The Neumann gap of a tetromino

A · ·
B C D

With ∂ψ/∂n = 0 on the boundary of these 4 unit squares, the continuum −∇² has λ₁ = 0. Bound λ₂. Where does the comparison with a graph lose?

Bounds are rounded outwards (lower ones down, upper ones up). Widths come from the printed bounds.

Let m be the mean of ψ on a square. Over adjacent pairs, Σ(m − m′)² ≤ ∫|∇ψ|², and the variance within the squares is at most ∫|∇ψ|²/π². Adding the variances between and within them gives 1/λ₂ ≤ 1/a + 1/π², where a is the gap of the squares' graph Laplacian.

The graph is a tree. Join every pair of squares by its path. By Cauchy–Schwarz, 4/a is at most the largest total length of the paths through one link.

link | smaller side | sizes | each side's summed distances to it | total length
BC | AB | 2, 2 | 1, 1 | 2×2 + 2×1 + 2×1 = 8
AB | A | 1, 3 | 0, 3 | 3 + 3 = 6
CD | D | 1, 3 | 0, 3 | 3 + 3 = 6

So a ≥ 1/2 and λ₂ ≥ 0.475. The Laplacian has the diagonal (1, 2, 2, 1). With 0.585 taken off it, the pivots are 0.415, −0.995, 2.42, 0.0018. Only B's is negative, so a > 0.585 and λ₂ ≥ 0.552. From above, try a bilinear ψ with these corner values:

−14 −15   ·   ·
−12  −6  12  19
 −9  −2  12  19

Summed from A to D, ∫|∇ψ|² = (268 + 328 + 1576 + 294)/6 = 411, ∫ψ² = (5092 + 2056 + 1360 + 8796)/36 = 1442/3 and ∫ψ = 1/2. Without its mean, ψ gives λ₂ ≤ 0.856. On triangles of diameter h, Crouzeix–Raviart elements with Liu's correction, and conforming linear ones, give these lower and upper bounds:

h | edges | lower | upper | width/upper | time
1 | 29 | 0.662 | 0.846 | 22% | 5 ms
1/2 | 106 | 0.709 | 0.775 | 8.5% | 7 ms
1/4 | 404 | 0.727 | 0.752 | 3.3% | 10 ms
1/8 | 1576 | 0.7340 | 0.7431 | 1.2% | 60 ms (also bounding λ₃ to λ₆)

Test each step on an accurate normalized trial state, of energy 0.7383 (uncertified). Its Σ(m − m′)² is 0.568, which is 77% of that energy. Its means carry 94.5% of the norm, and their Rayleigh quotient on the graph is 0.601, against a ≈ 0.586. The largest jumps in m are 0.52 at BC, 0.47 at CD and 0.27 at AB.